Delsarte–Yudin bounds for 102 particles on the sphere S⁶ with the Riesz repulsion 1/r^(3/2)

N = 102 classical particles lie on the unit sphere in ℝ⁷, and r is the chord between two. The energy E sums 1/r^(3/2) over all 5151 pairs, and E₀ is its minimum.

Bounds are rounded outwards (lower ones down, upper ones up). Gaps come from the printed bounds, and shares of the gap are rounded so that they add up.

With t = x·y = 1 − r²/2, a pair has f(t) = 1/(2 − 2t)^(3/4). The zonal polynomials of S⁶ are P₁ = t, P₂ = (7t² − 1)/6, P₃ = (3t³ − t)/2, P₄ = (33t⁴ − 18t² + 1)/16, P₅ = (143t⁵ − 110t³ + 15t)/48, P₆ = (143t⁶ − 143t⁴ + 33t² − 1)/32, … By the addition theorem, each structure factor S_k = 1 + (1/51) Σ_pairs P_k(t) is a sum of squares. For h = Σ c_k P_k,
E = 5202 c₀ − 51 h(1) + Σ_pairs (f − h) + 51 Σ_(k≥1) c_k S_k,
so E₀ ≥ 5202 c₀ − 51 h(1) if h ≤ f and c₁, c₂, … ≥ 0.

Where should h touch f? The uniform moments are ⟨t^j⟩ = 0, 1/7, 0, 1/21, 0, 5/231, … If S₁ to S_m vanished, a particle's 101 partners would have Σ t^j = 102⟨t^j⟩ − 1 = −1, 95/7, −1, 27/7, −1, 93/77, … up to j = m. Rule m, the Gauss or Radau quadrature for these sums, puts w partners at each root t of a polynomial. As f's derivatives are nonnegative, its Hermite interpolant there is an h ≤ f. Each has c_k ≥ 0, and proves E₀ ≥ 51 Σ w f. The last column is the rule's own 1 + Σ w P_(m+1)(t), which no real configuration can make negative. All entries are calculated from the unrounded t and w.
m | polynomial | t (w) | f(t) | lower bound | S_(m+1)
1 | 101t + 1 | −0.010 (101) | 0.5902 | 3040 | −16
2 | (t + 1)(175t − 22) | −1 (12.17), 0.126 (88.83) | 0.3536, 0.6576 | 3198 | −16
3 | 329t² + 21t − 44 | −0.399 (47.47), 0.335 (53.53) | 0.4622, 0.8076 | 3323.8 | −4.1
4 | (t + 1)(198t² − 23t − 22) | −1 (2.45), −0.280 (55.58), 0.396 (42.96) | 0.3536, 0.4940, 0.8683 | 3347.2 | −3.4
5 | 201t³ + 63t² − 53t − 7 | −0.640 (14.88), −0.121 (52.8), 0.448 (33.32) | 0.4102, 0.5457, 0.9288 | 3358.92 | 0.39
At m = 6 the rule needs w = −0.51 at t = −1. Rule 5 has S₇ = 3.2, S₈ = 1.7, S₉ = −0.73, S₁₀ = 0.74, S₁₁ = 1.6.

For an explicit h of degree 5, round the nodes to −0.65, −0.65, −0.1, −0.1, 0.45, 0.45 (doubled where h is tangent). Calculated unrounded and shown to 6 decimals, f's divided differences are
order 0: 0.408427, 0.408427, 0.553583, 0.553583, 0.931012, 0.931012
order 1: 0.185649, 0.26392, 0.377443, 0.686235, 1.269562
order 2: 0.142312, 0.206405, 0.561439, 1.060596
order 3: 0.116532, 0.322758, 0.907557
order 4: 0.187478, 0.531635
order 5: 0.31287
h = 0.408427 + 0.185649(t + 0.65) + 0.142312(t + 0.65)² + 0.116532(t + 0.65)²(t + 0.1) + 0.187478(t + 0.65)²(t + 0.1)² + 0.31287(t + 0.65)²(t + 0.1)²(t − 0.45)
= 0.594346 + 0.440913t + 0.368293t² + 0.403225t³ + 0.515992t⁴ + 0.31287t⁵
= 0.671531 + 0.622725 P₁ + 0.556923 P₂ + 0.429263 P₃ + 0.250178 P₄ + 0.105019 P₅.
Here f − h = (t + 0.65)²(t + 0.1)²(t − 0.45)² f⁽⁶⁾(ξ)/720 ≥ 0, h(1) = 2.63564 and E₀ ≥ 3358.8.

Rule 5 violates S₉ ≥ 0. Linear programs go further, with h ≤ f proved in interval arithmetic.
degree | k > 5 held at S_k ≈ 0 | nearest shells t (w) with w ≥ 0.01, uncertified | lower bound | next S_k ≤ −0.002 (k ≤ 20) | seconds
9 | 9 | −0.443 (13.41), −0.083 (47.39), 0.454 (32.11) | 3359.58 | – | 0.07

The best of 345 numerical descents has, numerically, 56 kinds of site, with t from −0.903 to 0.605. Its verified energy gives 3359.58 ≤ E₀ ≤ 3361.93. Random positions average 3516.0, so the correlation energy (the amount that the upper bound saves) is 154.1. Relative to the correlation energy, the gap is 209% at degree 1, 106% at 2, 25% at 3, 9.6% at 4, 2.0% at 5 and 1.5% at 9.

Of the remaining gap of 2.35, Σ (f − h) supplies 67.1% (all shares are uncertified, and from unrounded values). Here the trial's pairs are assigned to the relaxed optimum's nearest shell in t:
r | partners, relaxed | partners, trial | share of gap
1.045 | 32.1 | 33.71 | 51.8%
1.472 | 47.4 | 44.22 | 9.4%
1.699 | 13.4 | 14 | 1.4%
1.846 | 8.08 | 9.08 | 4.5%
The S_k supply 32.9%. Forbidding P_k at degree 9 adds the last column to the relative gap. A 0 means zero within the solvers' tolerance.
k | c_k | relaxed S_k | trial S_k | share of gap | loss
1 | 0.622 | 0 | 9.3×10⁻⁸ | under 0.1% | 703%
2 | 0.555 | 0 | 0.00030 | 0.4% | 186%
3 | 0.425 | 0 | 0.0011 | 1.1% | 89%
4 | 0.246 | 0 | 0.012 | 6.5% | 21%
5 | 0.0998 | 0 | 0.042 | 9.2% | 6.8%
6 | 0 | 0.68 | 1.0 | 0% | 0
7 | 0 | 2.7 | 2.3 | 0% | 0
8 | 0 | 1.6 | 1.2 | 0% | 0
9 | 0.0201 | 0 | 0.36 | 15.7% | 0.43%

No slack term can exceed the gap, so a ground state has every r ≥ 0.35 (by interval bounds on the last f − h; the trial's least is 0.889) and S₁ ≤ 2.35/(51c₁) ≤ 0.075, or |Σx| ≤ 2.8.